A waveguide of width 5 with two bulges

x | 0 | 6 | 8 | 10 | 12 | 14 | 16
ceiling | 5 | 7 | 9 | 9 | 7 | 9 | 5
floor | 0 | 0 | 0 | 0 | 0 | 0 | 0

Two hard walls run straight between these heights, and level beyond them. Bound the eigenvalues λₙ of −∇² below the continuum.

Bounds are rounded outwards (lower ones down, upper ones up), and all levels with the potential V are rounded down. Gaps and percentages come from the printed numbers.

The continuum's edge is π²/25 = 0.3947842. A cross-section of width w costs at least V = π²/w², so the lowest level of −f″ + Vf is a lower bound. Trial states f(x) times the local transverse ground state instead see W = V + (π²(a² + ab + b²)/3 + (a − b)²/4)/w², where a and b are the floor's and ceiling's slopes. So every level of −f″ + Wf is an upper bound (Born–Huang).

x | w | a, b | Ww²
0 to 6 | 5 to 7 | 0, 1/3 | 28π²/27 + 1/36 = 10.26
6 to 8 | 7 to 9 | 0, 1 | 4π²/3 + 1/4 = 13.41
8 to 10 | 9 | 0, 0 | π² = 9.870
10 to 12 | 9 to 7 | 0, −1 | 4π²/3 + 1/4 = 13.41
12 to 14 | 7 to 9 | 0, 1 | 4π²/3 + 1/4 = 13.41
14 to 16 | 9 to 5 | 0, −2 | 7π²/3 + 1 = 24.03

At the energy edge − κ², the solution that decays on the left starts with f′/f = κ. By Sturm, a level lies lower exactly if f has a node or ends with f′/f < −κ. In unit steps, integrate with each step's least V at κ = 0.47, and with its largest W at κ = 0.38. The integration carries unrounded values.

to x | w there | least V | f′/f | largest W | f′/f
1 | 16/3 | 0.347 | 0.439 | 0.411 | 0.391
2 | 17/3 | 0.307 | 0.399 | 0.361 | 0.361
3 | 6 | 0.274 | 0.358 | 0.320 | 0.317
4 | 19/3 | 0.246 | 0.317 | 0.285 | 0.267
5 | 20/3 | 0.222 | 0.278 | 0.256 | 0.215
6 | 7 | 0.201 | 0.239 | 0.231 | 0.161
7 | 8 | 0.154 | 0.177 | 0.274 | 0.159
8 | 9 | 0.122 | 0.105 | 0.210 | 0.101
9 | 9 | 0.122 | 0.047 | 0.122 | −0.030
10 | 9 | 0.122 | −0.006 | 0.122 | −0.170
11 | 8 | 0.122 | −0.059 | 0.210 | −0.255
12 | 7 | 0.154 | −0.084 | 0.274 | −0.311
13 | 8 | 0.154 | −0.113 | 0.274 | −0.416
14 | 9 | 0.122 | −0.188 | 0.210 | −0.791
15 | 7 | 0.122 | −0.297 | 0.490 | −2.135
16 | 5 | 0.201 | −0.383 | 0.961 | node

The first ends above −0.47 with no node, so no level is below 0.1738. The second has a node, so λ₁ ≤ 0.2504. These and finer steps give these levels, where with V only the first is a bound:

step | levels with V | with W
1 | 0.1754, 0.2857, 0.38544 | 0.2481, 0.3812
1/4 | 0.1857, 0.3000, 0.39191 | 0.2334, 0.3650
1/32 | 0.1890, 0.3047, 0.39338 | 0.2295, 0.3600

Cutting off a lead 1.5 widths down with a Robin wall of coefficient κ leaves a tail that costs at least its threshold minus κ². So λₙ is at least the smaller of that and the cut region's n-th level, which finite elements bound by Lehmann–Goerisch. The same functions, with tails that decay at the rate κ, give upper bounds. Binding is the edge minus the upper bound.

n | κ | lower | upper | binding/edge | gap/binding
1 | 0.4313 | 0.208643 | 0.208645 | 47.1% | 0.0011%
2 | 0.2534 | 0.330537 | 0.330541 | 16.3% | 0.0062%

Neumann cuts at x = 0 and 16 leave level 3 at or above 0.4057, so exactly two levels lie below the edge. Of the binding energies of the first two, in steps of 1/32, V gives 111% and 140%, and W gives 89% and 54%. The stepped V also has one spurious level.